A one-dimensional cluster ABCD with contact forces

The real line holds one particle A of mass 5, one particle B of mass 3, one particle C of mass 1 and one particle D of mass 1. H = Σpᵢ²/2mᵢ + Σgᵢⱼδ(xᵢ − xⱼ) over six pairs (ħ = 1), where g(AB) = −3, g(AC) = −4, g(AD) = −3, g(BC) = 2, g(BD) = 1 and g(CD) = 2. Is ABCD stable, and where is the bottom E of its spectrum?

Decimal bounds are rounded outwards (lower ones down, upper ones up). Percentages come from the printed bounds.

A pair of reduced mass μ has the cusp exp(−κ|x|), with κ = −μg: κ(AB) = 3 × 15/8 = 45/8, κ(AC) = 4 × 5/6 = 10/3, κ(AD) = 3 × 5/6 = 5/2, κ(BC) = −2 × 3/4 = −3/2, κ(BD) = −1 × 3/4 = −3/4 and κ(CD) = −2 × 1/2 = −1. So AB is bound at −½ × 45/8 × 3 = −135/16, AC is bound at −½ × 10/3 × 4 = −20/3 and AD is bound at −½ × 5/2 × 3 = −15/4.

Hall–Post: the internal kinetic energy is the sum of the pairs' relative ones with weights (mᵢ + mⱼ)/10, and each weight divides that pair's energy. Dropping the BC, BD and CD repulsion leaves E ≥ −(135/16)/(4/5) − (20/3)/(3/5) − (15/4)/(3/5) = −16075/576 ≥ −27.9080.

Barta: E is at least the least Hψ/ψ of any positive ψ. The product ψ of the six cusps cancels every δ, and decays in each gap at the rate a = Σκ of the pairs spanning it. With vᵢ = −∂ᵢ ln ψ/mᵢ, the twelve orderings up to reflection have
ordering | a | v | Hψ/ψ = −Σ½mv² | probability
ABCD | 275/24, 43/12, 3/4 | −55/24, 21/8, 17/6, 3/4 | −2665/96 | 0.0346
ABDC | 275/24, 43/12, 5/6 | −55/24, 21/8, 11/4, 5/6 | −883/32 | 0.0311
ACBD | 275/24, 45/8, 3/4 | −55/24, 35/6, 13/8, 3/4 | −3301/96 | 0.0220
ACDB | 275/24, 45/8, 27/8 | −55/24, 35/6, 9/4, 9/8 | −3319/96 | 0.0049
ADBC | 275/24, 173/24, 5/6 | −55/24, 17/4, 17/8, 5/6 | −937/32 | 0.0155
ADCB | 275/24, 173/24, 27/8 | −55/24, 17/4, 23/6, 9/8 | −1005/32 | 0.0038
BACD | 27/8, 43/12, 3/4 | −9/8, −1/24, 17/6, 3/4 | −595/96 | 0.1174
BADC | 27/8, 43/12, 5/6 | −9/8, −1/24, 11/4, 5/6 | −193/32 | 0.1057
BCAD | 27/8, 173/24, 3/4 | −9/8, −23/6, 31/24, 3/4 | −1315/96 | 0.0584
BDAC | 27/8, 45/8, 5/6 | −9/8, −9/4, 23/24, 5/6 | −679/96 | 0.0673
CABD | 5/6, 45/8, 3/4 | −5/6, −23/24, 13/8, 3/4 | −661/96 | 0.3029
CBAD | 5/6, 173/24, 3/4 | −5/6, −17/8, 31/24, 3/4 | −1111/96 | 0.2364
The least value, in ACDB, proves E ≥ −3319/96 ≥ −34.5730. The probabilities go as 1/Πa, and averaging with their unrounded values gives E ≤ −10.7807.

The v need not be a gradient. Squaring ∂ᵢ + mᵢvᵢ proves E ≥ −max Σ½mv² whenever the separation speeds of two neighbours, before and after their exchange, add up to at least −2g: 6 for AB, 8 for AC, 6 for AD, −4 for BC, −2 for BD and −4 for CD. The optimum rounds to this, with v reversed and negated in mirror images.
ordering | v | Σ½mv²
ABCD | −1.54, 1.99, 1.72, 0 | 13.34835
ABDC | −1.54, 1.81, 2.23, −0.01 | 13.32965
ACBD | −1.21, 4.29, 0.56, 0.08 | 13.3359
ACDB | −1.19, 4.13, 1.6, 0.08 | 13.3583
ADBC | −1.41, 3.57, 1.15, 0 | 13.32645
ADCB | −1.21, 3.76, 2.29, 0 | 13.3511
BACD | −2.1, 0.37, 3.42, 1.04 | 13.34625
BADC | −2.21, 0.44, 3.02, 1.4 | 13.35035
BCAD | −0.88, −4.02, 0.93, 1.96 | 13.32485
BDAC | −1.35, −2.73, 0.69, 3.37 | 13.3289
CABD | −3.27, −0.77, 1.94, 1.32 | 13.3453
CBAD | −1.3, −2.16, 1.13, 2.15 | 13.3469
In CABD, for instance, CA has 2.5 + 5.5 = 8 with ACBD, AB has 2.71 + 3.29 = 6 with CBAD and BD has −0.62 − 1.38 = −2 with CADB. Hence E ≥ −13.3583.

For an upper bound, let the rate in a gap depend freely on the two groups that it separates: a = 9.9 for A–BCD, 4.6 for B–ACD, 1.8 for C–ABD, 1.2 for D–ABC, 4 for AB–CD, 6.3 for AC–BD and 7.6 for AD–BC.
ordering | probability, rounded to sum to 1 | v | Σ½mv² | contacts Σga
ABCD | 0.0668 | −1.98, 59/30, 2.8, 1.2 | 20.24 | −29.7 + 8 + 2.4 = −19.3
ABDC | 0.0445 | −1.98, 59/30, 2.2, 1.8 | 19.64 | −29.7 + 4 + 3.6 = −22.1
ACBD | 0.0424 | −1.98, 3.6, 1.7, 1.2 | 21.34 | −39.6 + 12.6 + 1.2 = −25.8
ACDB | 0.0111 | −1.98, 3.6, 1.7, 23/15 | 21.25 | −39.6 + 12.6 + 4.6 = −22.4
ADBC | 0.0234 | −1.98, 2.3, 29/15, 1.8 | 19.67 | −29.7 + 7.6 + 3.6 = −18.5
ADCB | 0.0092 | −1.98, 2.3, 3, 23/15 | 20.47 | −29.7 + 15.2 + 9.2 = −5.3
BACD | 0.1437 | −23/15, 0.12, 2.8, 1.2 | 8.203 | −13.8 − 16 + 2.4 = −27.4
BADC | 0.0958 | −23/15, 0.12, 2.2, 1.8 | 7.603 | −13.8 − 12 + 3.6 = −22.2
BCAD | 0.0757 | −23/15, −3, 1.28, 1.2 | 12.84 | 9.2 − 30.4 − 3.6 = −24.8
BDAC | 0.0609 | −23/15, −1.7, 0.9, 1.8 | 8.617 | 4.6 − 18.9 − 7.2 = −21.5
CABD | 0.2332 | −1.8, −0.9, 1.7, 1.2 | 8.700 | −7.2 − 18.9 + 1.2 = −24.9
CBAD | 0.1933 | −1.8, −29/15, 1.28, 1.2 | 12.04 | 3.6 − 22.8 − 3.6 = −22.8
The unrounded entries give E ≤ −11.7864, and sums of 3, 8 and 24 such functions give −11.9173, −12.1246 and −12.2228 (0.69 s).

Against E ≤ −12.2228, relative gaps are 128% for Hall–Post, 183% for Barta and 9.2% for the unrounded v, whose bound is −13.3416 (30 ms). Dropping the BC repulsion lowers that to −16.057. Dropping the BD repulsion lowers that to −14.435. Dropping the CD repulsion lowers that to −14.777.

The same bound on the fragments gives thresholds of at least −12.2667 for D + ABC, at least −10.8677 for C + ABD, −135/16 for AB + CD, at least −8.3774 for B + ACD, −20/3 for AC + BD, −15/4 for AD + BC and 0 for A + BCD. The upper bound is not below the value for D + ABC, so stability is left open.